Weighted clusters for a compass–Γ-type model on the stacked honeycomb lattice, K = (−1, −1), Γ = 1

Spins 1/2 with Pauli matrices σ = (X, Y, Z) sit on the infinite stacked honeycomb lattice (identical layers directly above each other). Its 3D cell has two sites (A1, A2), and A2(−1,0,0) is A2 shifted by (−1,0,0) cells. Each cell's five bonds form two symmetry classes:
class 1, K₁ = −1: x-bonds A1–A2, A1–A2(−1,0,0), A1–A2(0,−1,0) (in a layer, making sheets)
class 2, K₂ = −1: y-bond A1–A1(0,0,1); z-bond A2–A2(0,0,1) (between layers, making chains)
H = Σ K σᵞᵢσᵞⱼ + Γ Σ (σᵅᵢσᵝⱼ + σᵝᵢσᵅⱼ) counts each bond once, with Γ = 1. Here γ is the bond's own axis, and α and β are the other two. Bound the ground-state energy per site, e.

Bounds are rounded outwards (lower ones down, upper ones up), and a tiny safety margin can shift even round values. Unless stated otherwise, gaps and percentages come from the printed numbers.

Let k₁, k₂ be the means of ⟨σᵞσᵞ⟩ over each class and g₁, g₂ those of ⟨σᵅσᵝ + σᵝσᵅ⟩ over each class. Then e = −1.5 k₁ − k₂ + 1.5 g₁ + g₂. A symmetry that permutes the bonds' axes permutes X, Y and Z with them, by a rotation that includes time reversal if the permutation is odd. One bond is diagonal in Bell states, with levels 1, 1, −3, 1. Term by term, e ≥ −(5/2) × 3 = −7.5000.

Any state bounds e from above. These repeat a unit along the given cell vectors, perhaps with commuting or disjoint gates on top, so that interval arithmetic can evaluate them on the infinite lattice.
optimized unit | repeated by | e ≤
two unentangled spins | (1,0,0) (0,1,0) (0,0,1) | −2.5 + 10⁻⁶
two spins with 5 commuting gates exp(−iθSᶻSᶻ), one a bond, in local axes | (1,0,0) (0,1,0) (0,0,1) | −3.0468
one 14-site cluster | (1,1,−1) (1,0,2) (1,−1,−2) | −2.8526
one 16-site cluster joined by four 4-site gates | (1,0,2) (1,0,−2) (1,−2,1) | −3.0117

For Anderson's cluster bound, spread one cell's total couplings, −3 for k₁, −2 for k₂, 3 for g₁ and 2 for g₂, over the matching terms in a cluster, to make an operator W. Averaged over its symmetry copies, ⟨W⟩ = 2e in the ground state, so e ≥ λ/2 for its lowest eigenvalue λ. The weights can be tuned, and other terms added with weights that cancel over equivalent places, since neither changes that average. These are five of 27 clusters tried with tuned weights, each the best trade-off of bound and simplicity in its size range, except IV, picked as a weaker contrast:
I, A1 with four of its five neighbours: A1, A2(−1,0,0), A2(0,−1,0), A1(0,0,1), A1(0,0,−1)
II, A1 with its five neighbours: A1, A1(0,0,1), A1(0,0,−1), A2, A2(−1,0,0), A2(0,−1,0)
III, a class-2 bond with six of its eight neighbours: A1, A1(0,0,1), A2(−1,0,0), A2(0,−1,0), A2(−1,0,1), A2(0,−1,1), A2, A1(0,0,−1)
IV, A1 with its five neighbours and two further sites: A1, A1(0,0,1), A1(0,0,−1), A1(0,0,2), A1(0,0,−2), A2, A2(−1,0,0), A2(0,−1,0)
V, a class-2 bond with its eight neighbours: A1, A1(0,0,1), A1(0,0,−1), A1(0,0,2), A2, A2(−1,0,0), A2(0,−1,0), A2(0,0,1), A2(−1,0,1), A2(0,−1,1)

The table has certified lower bounds on e, with the number of free weights in brackets. The gap is from a row's best bound to the best trial state's energy, relative to that energy's magnitude, 3.0468.
cluster | sites | bonds by class | equal weights | tuned weights | added pair terms | added four-site terms | gap | seconds
I | 5 | 2+2 | −3.8118 | none free | −3.6305 (9) | none free | 19% | 0.2
II | 6 | 3+2 | −3.5001 | none free | −3.3550 (9) | none free | 10% | 0.4
III | 8 | 5+4 | −3.7235 | −3.3542 (8) | −3.1927 (118) | not run | 4.8% | 17
IV | 8 | 3+4 | −4.1346 | −3.5001 (2) | −3.2715 (34) | −3.2656 (70) | 7.2% | 2
V | 10 | 6+6 | −3.6440 | −3.2267 (4) | −3.1708 (38) | not run | 4.1% | 3
On V, tuned weights close 70% of the gap from −3.6440 and added pair terms 9.4%.

Number the sites of V from 1 to 10. Each row's terms share its weight evenly.
for | terms | equal weight | mean in a ground state of that W | tuned weight
k₁ | 1–5, 1–6, 1–7, 2–8, 2–9, 2–10 | −3 | 0.418 | −3
k₂ | 1–2 | −1/3 | 0.369 | −2.2
k₂ | 1–3, 2–4 | −2/3 | 0.611 | −0.5
k₂ | 5–8, 6–9, 7–10 | −1 | 0.766 | 0.7
g₁ | 1–5, 1–6, 1–7, 2–8, 2–9, 2–10 | 3 | −0.980 | 3
g₂ | 1–2 | 1/3 | 0.178 | 0.7
g₂ | 1–3, 2–4 | 2/3 | −0.849 | 0.8
g₂ | 5–8, 6–9, 7–10 | 1 | −1.294 | 0.5
Equal weights let g₂ be −1.294 on 5–8 but 0.178 on the equivalent 1–2. Tuning gives these two terms the weights 0.17 and 0.70, and both means become −0.517 in a mixture of the tuned W's lowest states. With these rounded weights, interval Cholesky factorization proves W ≥ −6.4555, so e ≥ −3.2278. The table's −3.2267 comes from a separate certificate, with the weights tuned to seven decimals.

That optimum still tells apart operators that the lattice makes equivalent. Added terms equalize the sets (a) and (b) in turn, each the best of up to four tried, using four of the 34 further free weights.
set | added terms | mean just before its turn | weight
(a) | X₁Y₈, X₁Y₉, X₁Y₁₀, X₂Y₅, X₂Y₆, X₂Y₇ | −0.018 | 0.1
(a) | Z₂X₅, Z₂X₆, Z₂X₇, Z₁X₈, Z₁X₉, Z₁X₁₀ | 0.018 | −0.1
(a) | X₃Y₅, X₃Y₆, X₃Y₇, X₄Y₈, X₄Y₉, X₄Y₁₀ | 0.127 | 0.48
(a) | Z₃X₅, Z₃X₆, Z₃X₇, Z₄X₈, Z₄X₉, Z₄X₁₀ | −0.127 | −0.48
(b) | Y₁Z₈, Y₁Z₉, Y₁Z₁₀, Y₂Z₅, Y₂Z₆, Y₂Z₇ | −0.643 | 0.92
(b) | Y₃Z₅, Y₃Z₆, Y₃Z₇, Y₄Z₈, Y₄Z₉, Y₄Z₁₀ | −0.716 | −0.92
The eight earlier weights are now −3, −1.59, −1.29, 0.88, 3, 0.77, 0.85, 0.38. With this rounding, W ≥ −6.3416, so e ≥ −3.1708, a gain of 0.057. With unrounded weights, the two steps bring 71% and 29% of the gain.

So −3.1708 ≤ e ≤ −3.0468, which is 0.5468 to 0.6708 below the unentangled state's −2.5. Diagonalizing 16 sites with periods (1,0,2) (1,0,−2) (1,−2,0) gives an uncertified −3.0970.
uncertified mean | optimum of cluster V | best trial state | difference × coefficient in e
k₁ | 0.2972 | 0.1936 | 0.1554
k₂ | 0.7081 | 0.8315 | −0.1234
g₁ | −1.0291 | −1.0251 | 0.0060
g₂ | −0.4732 | −0.3873 | 0.0859
The last column adds up to 0.1239, which differs from cluster V's gap of 0.1240 owing to rounding.

Retuning cluster III, without added terms, at other values of Γ gives these bounds, beside its uncertified means:
Γ | e ≥ | k₁ | k₂ | g₁ | g₂
0.25 | −1.9112 | 0.62 | 0.55 | −0.77 | −0.54
0.5 | −2.3629 | 0.53 | 0.62 | −0.88 | −0.57
0.75 | −2.8445 | 0.47 | 0.67 | −0.93 | −0.57
1.25 | −3.9324 | 0.23 | 0.66 | −1.13 | −0.65
1.5 | −4.5219 | 0.22 | 0.63 | −1.13 | −0.67
2 | −5.7148 | 0.22 | 0.59 | −1.13 | −0.71
Used as a trial state at another Γ, the original ground state has energy e + (1.5 g₁ + g₂)(Γ − 1), which can't be below that row's bound. Since e ≤ −3.0468, Γ = 2 gives 1.5 g₁ + g₂ ≥ (−5.7148 + 3.0468)/1 ≥ −2.668 and Γ = 0.25 gives 1.5 g₁ + g₂ ≤ (−1.9112 + 3.0468)/(−0.75) ≤ −1.514.